A sum of squares for spinless fermions on a star with six arms

The c are fermion operators, and n = c†c. There are N particles. Enclose the lowest eigenvalue E₀ of
  H = n₁n₂ + n₁n₃ + n₁n₄ + n₁n₅ + n₁n₆ + n₁n₇ − (c†₁c₂ + c†₁c₃ + c†₁c₄ + 2c†₁c₅ + c†₁c₆ + c†₁c₇ + h.c.); N = 4

Bounds are rounded outwards (lower ones down, upper ones up). Unless stated otherwise, percentages come from the rounded numbers as printed.

The aim is to write the energy as a constant plus squares A†A, whose means cannot be negative. H is unchanged by complex conjugation and the site permutations (2 3 4 6 7) and (2 3). Average the ground state over the group that these generate, and write ≃ between operators that then have equal means. Then H ≃ −10c†₁c₂ − 4c†₁c₅ + 5n₁n₂ + n₁n₅. Take
  A₁ = 10c₁ − 3c₂ − 2c₃ − 3c₄ − 6c₅ − 3c₆ − 4c₇ + 7n₃c₁ + n₅c₁
    A₁†A₁ = 100n₁ + 9n₂ + 4n₃ + 9n₄ + 36n₅ + 9n₆ + 16n₇ + 189n₁n₃ + 21n₁n₅ + 14n₁n₃n₅ − (30c†₁c₂ + 20c†₁c₃ + 30c†₁c₄ + 60c†₁c₅ + 30c†₁c₆ + 40c†₁c₇ − 6c†₂c₃ − 9c†₂c₄ − 18c†₂c₅ − 9c†₂c₆ − 12c†₂c₇ − 6c†₃c₄ − 12c†₃c₅ − 6c†₃c₆ − 8c†₃c₇ − 18c†₄c₅ − 9c†₄c₆ − 12c†₄c₇ − 18c†₅c₆ − 24c†₅c₇ − 12c†₆c₇ + 21n₃c†₁c₂ + 21n₃c†₁c₄ + 42n₃c†₁c₅ + 21n₃c†₁c₆ + 28n₃c†₁c₇ + 3n₅c†₁c₂ + 2n₅c†₁c₃ + 3n₅c†₁c₄ + 3n₅c†₁c₆ + 4n₅c†₁c₇ + h.c.) ≃ 100n₁ + 47n₂ + 36n₅ − 300c†₁c₂ − 120c†₁c₅ + 178c†₂c₃ + 180c†₂c₅ + 189n₁n₂ + 21n₁n₅ − 182n₂c†₁c₃ − 84n₂c†₁c₅ − 30n₅c†₁c₂ + 14n₁n₂n₅
  A₂ = 11c†₁ + 3c†₂ + 3c†₃ + 3c†₄ + 6c†₅ + 4c†₆ + 2c†₇ − n₅c†₁ − 7n₇c†₁
    A₂†A₂ = 204 − 121n₁ − 9n₂ − 9n₃ − 9n₄ − 57n₅ − 16n₆ − 109n₇ + 21n₁n₅ + 105n₁n₇ + 14n₅n₇ − 14n₁n₅n₇ − (33c†₁c₂ + 33c†₁c₃ + 33c†₁c₄ + 60c†₁c₅ + 44c†₁c₆ + 8c†₁c₇ + 9c†₂c₃ + 9c†₂c₄ + 18c†₂c₅ + 12c†₂c₆ + 6c†₂c₇ + 9c†₃c₄ + 18c†₃c₅ + 12c†₃c₆ + 6c†₃c₇ + 18c†₄c₅ + 12c†₄c₆ + 6c†₄c₇ + 24c†₅c₆ + 12c†₅c₇ + 8c†₆c₇ − 3n₅c†₁c₂ − 3n₅c†₁c₃ − 3n₅c†₁c₄ − 4n₅c†₁c₆ − 2n₅c†₁c₇ − 21n₇c†₁c₂ − 21n₇c†₁c₃ − 21n₇c†₁c₄ − 42n₇c†₁c₅ − 28n₇c†₁c₆ + h.c.) ≃ 204 − 121n₁ − 152n₂ − 57n₅ − 302c†₁c₂ − 120c†₁c₅ − 178c†₂c₃ − 180c†₂c₅ + 105n₁n₂ + 21n₁n₅ + 14n₂n₅ + 182n₂c†₁c₃ + 84n₂c†₁c₅ + 30n₅c†₁c₂ − 14n₁n₂n₅
  A₃ = n₄ − n₅ (a G condition, as squares of one-body operators are called)
    A₃² = n₄ + n₅ − 2n₄n₅ ≃ n₂ + n₅ − 2n₂n₅
  (Σn − 4) ≃ −4 + n₁ + 5n₂ + n₅, whose mean is 0
Let W = A₁†A₁ + A₂†A₂ + 7A₃² + 20(Σn − 4), and compare it with the energy term by term:
operator | coefficient in W | in 60H
c†₁c₂ | −300 − 302 = −602 | −600
c†₁c₅ | −120 − 120 = −240 | −240
n₁n₂ | 189 + 105 = 294 | 300
n₁n₅ | 21 + 21 = 42 | 60
n₁ | 100 − 121 + 20 = −1 | 0
n₂ | 47 − 152 + 7 + 20·5 = 2 | 0
c†₂c₃ | 178 − 178 = 0 | 0
c†₂c₅ | 180 − 180 = 0 | 0
n₂c†₁c₃ | −182 + 182 = 0 | 0
n₅c†₁c₂ | −30 + 30 = 0 | 0
n₅ | 36 − 57 + 7 + 20 = 6 | 0
n₂c†₁c₅ | −84 + 84 = 0 | 0
n₁n₂n₅ | 14 − 14 = 0 | 0
n₂n₅ | 14 + 7·(−2) = 0 | 0
1 | 204 + 20·(−4) = 124 | 0
So 60H ≃ W − 124 + n₁ − 2n₂ − 6n₅ + 2c†₁c₂ + 6n₁n₂ + 18n₁n₅. As ⟨W⟩ ≥ 0 and products of n's have means in [0, 1] and the other terms in [−½, ½], E₀ ≥ (−124 − 2 − 6 − 1)/60 = −133/60 ≥ −2.2167.

For an upper bound, take the product (unnormalized; a ket lists its sites' occupations, and its own creation operators stand in the order of those sites):
  |111100⟩ − 2|111010⟩ + |110110⟩ − |101110⟩ − 4|011110⟩ − |011101⟩ + |011011⟩ on sites 1, 2, 3, 5, 6 and 7, with ⟨c†₁c₂⟩ = ⟨c†₁c₃⟩ = ⟨c†₁c₆⟩ = 4/25, ⟨c†₁c₅⟩ = 8/25, ⟨c†₁c₇⟩ = ⟨n₁n₅⟩ = 3/25, ⟨n₁n₂⟩ = ⟨n₁n₃⟩ = ⟨n₁n₆⟩ = 6/25, ⟨n₁⟩ = 7/25, ⟨n₁n₇⟩ = 0
  |0⟩ on site 4
The blocks are created one after another. Between two of them, hopping has mean 0, and densities are independent. This gives −6·(4/25) − 4·(8/25) − 2·(3/25) = −62/25 from the hopping and 3·(6/25) + 3/25 = 21/25 from the interaction. So ⟨H⟩ = −1.64.

Hence −2.2167 ≤ E₀ ≤ −1.64, a gap of 23% of the energy that the trial state gains by hopping (2.48). Numerically (uncertified) E₀ ≈ −1.8541, so the lower bound has 63% of the slack. Of the unrounded lower bound's slack in the ground state, in shares rounded to add up, the squares in turn hold 15%, 36%, 17%, and the leftover terms 32%, on average over the degenerate ground states.